One hole at infinite repulsion on a graph of seven sites and nine bonds

Six electrons, at most one to a site, move with the hopping T for each spin, whose one-particle matrix is also called T. For this Hamiltonian H, enclose the lowest eigenvalue E₀, and compare it with the fully polarized states, for
  (a) T = −(3c₁†c₂ + 3c₂†c₃ + 3c₂†c₄ + 2c₂†c₅ + 3c₃†c₅ + 3c₄†c₅ + 3c₄†c₆ + 2c₅†c₆ + 3c₆†c₇ + h.c.)
  (b) T = −(3c₁†c₂ + c₂†c₃ + 3c₂†c₄ + 3c₂†c₅ + 2c₃†c₅ + 2c₄†c₅ + c₄†c₆ + c₅†c₆ + 2c₆†c₇ + h.c.)
  (c) T = −(c₁†c₂ + c₂†c₃ + c₂†c₄ + c₂†c₅ + c₃†c₅ + c₄†c₅ + c₄†c₆ + c₅†c₆ + c₆†c₇ + h.c.)

Bounds are rounded outwards (lower ones down, upper ones up). Percentages come from the rounded numbers as printed.

(a) Split a state by the hole's site. Each hop maps one part unitarily onto another, so by Cauchy–Schwarz the energy is at least that of one particle whose amplitudes are the parts' norms, with every hopping negative (Nagaoka). For a positive vector, the least ratio of image to vector bounds that matrix from below. The negative hoppings map (8, 21, 15, 20, 21, 14, 5) to (−63, −171, −126, −168, −175, −117, −42), so E₀ ≥ −42/5 = −8.4.

Among polarized electrons the hole moves with −T. For the hole's amplitudes x in a polarized state, xᵀ(6 − T)x = (3/2)(2x₁ + x₂)² + (3/2)(x₆ + 2x₇)² + (3/2)(x₂ + 2x₃ + x₅)² + (1/12)(6x₂ + 6x₄ + x₅)² + (1/12)(6x₄ + 5x₅ + 6x₆)² + (1/6)(−x₅ + 3x₆)² + (13/6)x₅², so no polarized state lies below −6.

Pair the electrons instead, in singlets (i,j) = (c†ᵢ↑c†ⱼ↓ + c†ⱼ↑c†ᵢ↓)/√2, and add up one pairing for each site of the hole:
hole | singlets | amplitude a
1 | (2,3)(4,7)(5,6) | 1
2 | (1,3)(4,7)(5,6) | 3
3 | (1,5)(2,7)(4,6) | 3
4 | (1,3)(2,7)(5,6) | 7
5 | (1,3)(2,7)(4,6) | 6
6 | (1,3)(2,7)(4,5) | 6
7 | (1,3)(2,6)(4,5) | 3
A hop moves one end of a singlet, and each loop of 2k sites by which two pairings differ gives their overlap a factor (−½)ᵏ⁻¹. The hops have the overlaps 1 on 1–2, 2–4, 3–5, 4–5, 4–6, 5–6, 6–7; 1/4 on 2–3; −1/2 on 2–5. So ⟨H⟩ = −2Σ |Tᵢⱼ|·overlap·aᵢaⱼ/Σ aᵢ² = −2(9 + 27/4 + 63 − 18 + 54 + 126 + 126 + 72 + 54)/149 = −1971/298 ≤ −6.6140, and no ground state is fully polarized.

Hence −8.4 ≤ E₀ ≤ −6.6140, a gap of 27% of the trial energy's depth below the spectrum's mean (at 0). Numerically (uncertified) E₀ ≈ −7.3447, so the lower bound has 59% of the slack.

(b) The negative hoppings map (10, 22, 9, 17, 19, 6, 2) to (−66, −147, −60, −110, −124, −40, −12), so E₀ ≥ −147/22 ≥ −6.6819.

For the hole's amplitudes x in a polarized state, xᵀ(5 − T)x = (1/5)(5x₁ + 3x₂)² + (1/5)(2x₆ + 5x₇)² + (1/5)(x₂ + 5x₃ + 2x₅)² + (1/75)(15x₂ + 15x₄ + 13x₅)² + (1/50)(10x₄ − 3x₅ + 5x₆)² + (1/370)(13x₅ + 37x₆)² + (727/555)x₅², so no polarized state lies below −5.

Pair the electrons instead:
hole | singlets | amplitude a
1 | (2,6)(3,5)(4,7) | 4
2 | (1,6)(3,5)(4,7) | 7
3 | (1,6)(2,5)(4,7) | 3
4 | (1,6)(2,7)(3,5) | 3
5 | (1,6)(2,3)(4,7) | 5
6 | (1,5)(2,3)(4,7) | 1
7 | (1,5)(2,3)(4,6) | 0
The hops have the overlaps 1 on 1–2, 2–3, 2–4, 2–5, 3–5, 5–6, 6–7; −1/2 on 4–5; 1/4 on 4–6. So ⟨H⟩ = −2(84 + 21 + 63 + 105 + 30 − 15 + 3/4 + 5)/109 = −1175/218 ≤ −5.3899, and no ground state is fully polarized.

Hence −6.6819 ≤ E₀ ≤ −5.3899, a gap of 24% of the trial energy's depth below the spectrum's mean (at 0). Numerically E₀ ≈ −6.2102, so the upper bound has 63% of the slack.

(c) The negative hoppings map (8, 23, 16, 21, 25, 17, 6) to (−23, −70, −48, −65, −77, −52, −17), so E₀ ≥ −65/21 ≥ −3.0953.

For the hole's amplitudes x in a polarized state, xᵀ(2 − T)x = (1/2)(2x₁ + x₂)² + (1/2)(x₆ + 2x₇)² + (1/2)(x₂ + 2x₃ + x₅)² + (1/4)(2x₂ + 2x₄ + x₅)² + (1/4)(2x₄ + x₅ + 2x₆)² + (1/2)(x₅ + x₆)² + (1/2)x₅², so no polarized state lies below −2.

Pair the electrons instead:
hole | singlets | amplitude a
1 | (2,6)(3,7)(4,5) | 3
2 | (1,6)(3,7)(4,5) | 7
3 | (1,6)(2,5)(4,7) | −3
4 | (1,6)(2,5)(3,7) | 6
5 | (1,6)(2,4)(3,7) | 7
6 | (1,2)(3,7)(4,5) | −3
7 | (1,2)(3,6)(4,5) | −1
The hops have the overlaps 1 on 1–2, 2–4, 2–5, 4–5, 6–7; −1/2 on 2–3, 3–5, 4–6, 5–6. So ⟨H⟩ = −2(21 + 21/2 + 42 + 49 + 21/2 + 42 + 9 + 21/2 + 3)/162 = −395/162 ≤ −2.4382, and no ground state is fully polarized.

Hence −3.0953 ≤ E₀ ≤ −2.4382, a gap of 27% of the trial energy's depth below the spectrum's mean (at 0). Numerically E₀ ≈ −2.7167, so the lower bound has 58% of the slack.